Handy–Bessis bounds for the potential x⁴ + 3x³ + 2x² on x > 0

A particle is held in x > 0 by a hard wall, where ψ = 0. It has H = p² + V, with V = x⁴ + 3x³ + 2x² and ħ = 2m = 1. Bound the lowest level, E₀.

Bounds, including derived ones, are rounded outwards (lower ones down, upper ones up). Widths come from the printed numbers.

The lowest state has no node, so μₜ = ∫xᵗψ dx are the moments of a positive measure. For a test function h, (H − E)h = R with
  R = −h″ + (x⁴ + 3x³ + 2x² − E)h.
At E = E₀, ∫Rψ dx = −σh(0), where σ = |ψ′| at x = 0. Taking h = xᵗ gives
  μₜ₊₄ + 3μₜ₊₃ + 2μₜ₊₂ − Eμₜ − t(t − 1)μₜ₋₂ + σδₜ₀ = 0
With μ₀ = 1, in terms of E, μ₁, μ₂, μ₃ and μ₄,
  σ = E − 2μ₂ − 3μ₃ − μ₄
  μ₅ = Eμ₁ − 2μ₃ − 3μ₄
  μ₆ = 2 − 3Eμ₁ + Eμ₂ + 6μ₃ + 7μ₄
  μ₇ = −6 + 6μ₁ + 7Eμ₁ − 3Eμ₂ − 14μ₃ + Eμ₃ − 15μ₄

Their Hankel matrix must be positive, also when weighted by x. For instance,
  μ₃μ₅ − μ₄² = Eμ₁μ₃ − 2μ₃² − 3μ₃μ₄ − μ₄² ≥ 0
  μ₄μ₆ − μ₅² = 2μ₄ − E²μ₁² + 4Eμ₁μ₃ + 3Eμ₁μ₄ + Eμ₂μ₄ − 4μ₃² − 6μ₃μ₄ − 2μ₄² ≥ 0
Where that fails, some h has R > 0 and is not negative at a wall, which the integral above forbids at E₀. At E = 5,
  h = x⁴ − 10x² + 13x + 0.04
  h″ = 12x² − 20
  R = x⁸ + 3x⁷ − 8x⁶ − 17x⁵ + 14.04x⁴ + 26.12x³ + 38.08x² − 65x + 19.8
R is positive for x > 0, with minimum 0.18 at x ≈ 0.547. As h > 0 too, the local energy E + R/h exceeds E, and E₀ > 5 (Barta).
At E = 7.8,
  h = x⁶ + 60x⁵ − 290x⁴ + 410x³ − 72x² − 148x + 0.2
  h″ = 30x⁴ + 1200x³ − 3480x² + 2460x − 144
  R = x¹⁰ + 63x⁹ − 108x⁸ − 340x⁷ + 570.2x⁶ − 12x⁵ + 1644.2x⁴ − 4693.4x³ + 4042x² − 1305.6x + 142.44
R is positive for x > 0, with minimum 1.0 at x ≈ 0.279. Here h(0) = 0.2, and h changes sign at x ≈ 0.00135 and 1.52. Kept only where h < 0, so that hR < 0, the test function is a trial state of energy below E, so E₀ < 7.8.
The table has the best bounds found as more moments are used, each with an exactly checked h. Diagonalization guides the search for E. The interval's width is relative to the first excitation energy, E₁ − E₀ ≈ 12.2.

moments up to | matrix size | E₀ | width | seconds
x⁴ | 3 | ≥ −0.1 | — | 0.02
x⁶ | 4 | ≥ −0.1 | — | 0.03
x⁸ | 5 | ≥ 5.8 | — | 0.05
x¹⁰ | 6 | [6.5, 7.64] | 0.093 | 0.07
x¹² | 7 | [7.07, 7.27] | 0.016 | 0.07
x¹⁴ | 8 | [7.164, 7.201] | 0.0030 | 0.09
x¹⁶ | 9 | [7.167, 7.1746] | 6.2×10⁻⁴ | 0.1
x²⁰ | 11 | [7.17327, 7.173472] | 1.7×10⁻⁵ | 0.2
x²⁴ | 13 | [7.1734318, 7.1734362] | 3.6×10⁻⁷ | 0.2
x²⁸ | 15 | [7.1734346, 7.1734348] | 1.6×10⁻⁸ | 0.3

With moments up to x¹⁰: without the matrix weighted by x, only E₀ ≥ 5.4 is found. Any positive factor may multiply both the measure and the test function, which changes the recursion. With moments up to x¹⁰, and factors scaled to the diagonalized state's size:

factor | E₀ | width
exp(−x) | [6.5, 7.36] | 0.070
exp(−2x) | [6.93, 7.9] | 0.080
exp(−6x) | [6.78, 8.3] | 0.12
exp(−0.6x²) | [7.01, 7.222] | 0.017
exp(−1.4x²) | [7.154, 7.199] | 0.0037
exp(−4x²) | [−338.4, 9.2] | 28

With the factor exp(−1.4x²),
  R = −h″ + 5.6xh′ + (x⁴ + 3x³ − 5.84x² + 2.8 − E)h
  μₜ₊₄ + 3μₜ₊₃ − 5.84μₜ₊₂ + [2.8(2t + 1) − E]μₜ − t(t − 1)μₜ₋₂ + σδₜ₀ = 0
At E = 7.15,
  h = x⁶ − 3.9x⁵ + 2x⁴ + 2.1x³ − 0.1x² + 13.77x + 0.0005
  h′ = 6x⁵ − 19.5x⁴ + 8x³ + 6.3x² − 0.2x + 13.77
  h″ = 30x⁴ − 78x³ + 24x² + 12.6x − 0.2
  R = x¹⁰ − 0.9x⁹ − 15.54x⁸ + 30.876x⁷ + 23.77x⁶ − 91.029x⁵ + 47.9945x⁴ + 23.7297x³ − 24.68792x² + 4.6125x + 0.197825
R is positive for x > 0, with minimum 0.0037 at x ≈ 0.488. Also h > 0, so E₀ > 7.15.
At E = 7.3,
  h = x⁴ − 1.4x³ − 0.04x² − 3.7x + 0.002
  h′ = 4x³ − 4.2x² − 0.08x − 3.7
  h″ = 12x² − 8.4x − 0.08
  R = x⁸ + 1.6x⁷ − 10.08x⁶ + 4.356x⁵ + 7.0356x⁴ + 4.394x³ − 12.27968x² + 4.33x + 0.071
R is positive for x > 0, with minimum 0.013 at x ≈ 0.672. Here h(0) = 0.002, and h changes sign at x ≈ 5.41×10⁻⁴ and 2.19, so E₀ < 7.3.

moments up to | E₀ with this factor | width | seconds
x⁴ | ≥ 0.9 | — | 0.02
x⁶ | ≥ 2.7 | — | 0.1
x⁸ | [6.73, 7.27] | 0.044 | 0.04
x¹⁰ | [7.154, 7.199] | 0.0037 | 0.04
x¹² | [7.1725, 7.1769] | 3.6×10⁻⁴ | 0.07
x¹⁴ | [7.17313, 7.173469] | 2.8×10⁻⁵ | 0.08
x¹⁶ | [7.1734320, 7.173467] | 2.9×10⁻⁶ | 0.1
x²⁰ | [7.1734346, 7.1734349] | 2.5×10⁻⁸ | 0.2

Together, these bounds put E₀ in [7.1734346, 7.1734348].

Let E* be the lowest level for V = x⁴ + 3x³ + x². With test functions exp(−1.4x²) h,
  R = −h″ + 5.6xh′ + (x⁴ + 3x³ − 6.84x² + 2.8 − E)h
  μₜ₊₄ + 3μₜ₊₃ − 6.84μₜ₊₂ + [2.8(2t + 1) − E]μₜ − t(t − 1)μₜ₋₂ + σδₜ₀ = 0
  σ = −2.8 + E + 6.84μ₂ − 3μ₃ − μ₄
  μ₅ = −8.4μ₁ + Eμ₁ + 6.84μ₃ − 3μ₄
  μ₆ = 2 + 25.2μ₁ − 3Eμ₁ − 14μ₂ + Eμ₂ − 20.52μ₃ + 15.84μ₄
At E = 6,
  h = x⁴ + 300x³ − 50x² + 1000x + 10
  h′ = 4x³ + 900x² − 100x + 1000
  h″ = 12x² + 1800x − 100
  R = x⁸ + 303x⁷ + 843.16x⁶ − 1202x⁵ + 3371.2x⁴ − 2730x³ − 480.4x² + 600x + 68
R is positive for x > 0, with minimum 45 at x ≈ 0.670. Also h > 0, so E* > 6.
At E = 6.84,
  h = x⁴ − 1.7x³ − 0.06x² − 3.1x + 0.004
  h′ = 4x³ − 5.1x² − 0.12x − 3.1
  h″ = 12x² − 10.2x − 0.12
  R = x⁸ + 1.3x⁷ − 12x⁶ + 8.348x⁵ + 9.4744x⁴ − 0.476x³ − 12.45696x² + 5.364x + 0.10384
R is positive for x > 0, with minimum 0.022 at x ≈ 0.708. Here h(0) = 0.004, and h changes sign at x ≈ 0.00129 and 2.31, so E* < 6.84.
Moments up to x²⁰ put E* in [6.6178700, 6.6178705], and E* − E₀ in [−0.5555648, −0.5555641].